Which solvable potential comes closest to a Cornell potential with a Gaussian contact term for strangeonium?

In the continuum in three dimensions, H = −2∇² + V(r), in GeV and GeV⁻¹, for two quarks of mass 0.5, with V(r) = −0.5/r + 0.18r + 0.2e^(−r²). With n radial nodes, bound the levels (n = 1, ℓ = 2), (n = 3, ℓ = 0), (n = 0, ℓ = 6) and (n = 2, ℓ = 3) by pointwise comparison with solvable potentials. Errors, in brackets, are relative to the kinetic energy.

Bounds are rounded outwards (lower ones down, upper ones up). Errors and the gap come from the printed numbers.

Let U be V plus the centrifugal term. If U − W ≥ c everywhere, min–max puts each level above c plus W's level, and U − W ≤ c puts it below. Each c is proved in interval arithmetic, for rounded parameters. Only some of the forms tried are listed. On each side the last is the best, leaving aside any that barely improves on a simpler one. Errors are measured from the middle of the node count's interval.

For n = 1, ℓ = 2, U = −0.5/r + 0.18r + 0.2e^(−r²) + 12/r², and a validated node count gives 2.1864 < E < 2.1865, with a kinetic energy near 0.779.
- The Coulomb form, W = 2[s(s − 1)/r² − b/r], has the level 2[−b²/(2n + 2s)²]. With s = 3 and b = 4.59: W = 12/r² − 9.18/r and U − W ≥ 2.4999, tightest at r ≈ 6.9. Adding 2[−(4.59/8)²] ≈ −0.6584 gives E ≥ 1.841 (44%).
- The Pöschl–Teller form, W = 2[α²s(s − 1)/sinh²(αr) − α²b(b + 1) sech²(αr)], has the level 2[−α²(b − s − 2n)²] if b > s + 2n. With α = 0.076, s = 2.75 and b = 16.1: W = 0.055594/sinh²(0.076r) − 3.18038112 sech²(0.076r) and U − W ≥ 3.663, tightest at r ≈ 3.7 and 10. Adding 2[−(0.076·11.35)²] ≈ −1.4882 gives E ≥ 2.174 (1.6%).
- From below, the search found no gain from moving s away from 3 in the Coulomb form.
- The oscillator form, W = 2[s(s − 1)/r² + b²r²], has the level 2[b(4n + 2s + 1)]. With s = 3 and b = 0.0732: W = 12/r² + 0.01071648r² and U − W ≤ 0.6974, tightest at r ≈ 8.7. Adding 2[0.0732·11] ≈ 1.6104 gives E ≤ 2.308 (16%).
- The trigonometric Rosen–Morse form, W = 2[s(s − 1)α²/sin²(αr) − bα cot(αr)], has the level 2[−b²/(2n + 2s)² + α²(n + s)²] inside a wall at π/α. With α = 0.15, s = 3.85 and b = 3.77: W = 0.4937625/sin²(0.15r) − 1.131 cot(0.15r) and U − W ≤ 1.4541, tightest at r ≈ 3.6 and 10. Adding 2[0.7275² − (3.77/9.7)²] ≈ 0.7564 gives E ≤ 2.211 (3.2%).
- From above, the search found no gain from moving s away from 3 in the oscillator form.
The gap is 4.7%. This is how far the two best curves lie from U:
r | 2.6 | 4 | 9 | 11 | 14
probability inside r | 2% | 14% | 49% | 82% | 99%
Pöschl–Teller, below | 0.0420 | 0.0023 | 0.0055 | 0.0012 | 0.0580
trigonometric Rosen–Morse, above | 0.0676 | 0.0046 | 0.0063 | 0.0070 | 0.2327

For n = 3, ℓ = 0, U = −0.5/r + 0.18r + 0.2e^(−r²), and a validated node count gives 2.6383 < E < 2.6384, with a kinetic energy near 0.937.
- Pöschl–Teller, with α = 0.088, s = 0.85 and b = 14.5: W = −0.00197472/sinh²(0.088r) − 3.480928 sech²(0.088r) and U − W ≥ 3.4601, tightest at r ≈ 1.1 and 12. Adding 2[−(0.088·7.65)²] ≈ −0.9064 gives E ≥ 2.553 (9.1%).
- Oscillator, with s = 1 and b = 0.0653: W = 0.00852818r² and U − W ≤ 0.903, tightest at r ≈ 11. Adding 2[0.0653·15] ≈ 1.9590 gives E ≤ 2.862 (24%).
- Trigonometric Rosen–Morse, with α = 0.15, s = 2.18 and b = 3.1: W = 0.115758/sin²(0.15r) − 0.93 cot(0.15r) and U − W ≤ 1.7973, tightest at r ≈ 2.0 and 13. Adding 2[0.777² − (3.1/10.36)²] ≈ 1.0284 gives E ≤ 2.826 (20%).

For n = 0, ℓ = 6, U = −0.5/r + 0.18r + 0.2e^(−r²) + 84/r², and a validated node count gives 2.82510 < E < 2.82511, with a kinetic energy near 0.975.
- Coulomb, with s = 7 and b = 9.7: W = 84/r² − 19.4/r and U − W ≥ 3.6889, tightest at r ≈ 10. Adding 2[−(9.7/14)²] ≈ −0.9601 gives E ≥ 2.728 (10%).
- Pöschl–Teller, with α = 0.051, s = 6.58 and b = 28.5: W = 0.1909987128/sinh²(0.051r) − 4.3735815 sech²(0.051r) and U − W ≥ 5.32276, tightest at r ≈ 12. Adding 2[−(0.051·21.92)²] ≈ −2.49949 gives E ≥ 2.8232 (0.20%).
- Oscillator, with s = 7 and b = 0.0661: W = 84/r² + 0.00873842r² and U − W ≤ 0.879, tightest at r ≈ 11. Adding 2[0.0661·15] ≈ 1.9830 gives E ≤ 2.862 (3.8%).
- Trigonometric Rosen–Morse, with α = 0.095, s = 8.74 and b = 9.82: W = 1.22103918/sin²(0.095r) − 1.8658 cot(0.095r) and U − W ≤ 2.0804, tightest at r ≈ 8.1 and 12. Adding 2[0.8303² − (9.82/17.48)²] ≈ 0.74759 gives E ≤ 2.8280 (0.30%).

For n = 2, ℓ = 3, U = −0.5/r + 0.18r + 0.2e^(−r²) + 24/r², and a validated node count gives 2.9569 < E < 2.9570, with a kinetic energy near 1.02.
- Coulomb, with s = 4 and b = 7.83: W = 24/r² − 15.66/r and U − W ≥ 3.303, tightest at r ≈ 9.2. Adding 2[−(7.83/12)²] ≈ −0.852 gives E ≥ 2.45 (50%).
- Pöschl–Teller, with α = 0.058, s = 3.7 and b = 24.4: W = 0.06721272/sinh²(0.058r) − 4.16974528 sech²(0.058r) and U − W ≥ 4.8176, tightest at r ≈ 4.5 and 14. Adding 2[−(0.058·16.7)²] ≈ −1.8764 gives E ≥ 2.941 (1.6%).
- Oscillator, with s = 4 and b = 0.0627: W = 24/r² + 0.00786258r² and U − W ≤ 0.987, tightest at r ≈ 12. Adding 2[0.0627·17] ≈ 2.132 gives E ≤ 3.12 (16%).
- Trigonometric Rosen–Morse, with α = 0.11, s = 5.48 and b = 6.88: W = 0.59411968/sin²(0.11r) − 1.5136 cot(0.11r) and U − W ≤ 2.059, tightest at r ≈ 4.7 and 14. Adding 2[0.8228² − (6.88/14.96)²] ≈ 0.9310 gives E ≤ 2.990 (3.2%).

By these comparisons, the step from (n = 1, ℓ = 2) up to (n = 3, ℓ = 0) is between 0.34 and 0.66, which proves their order.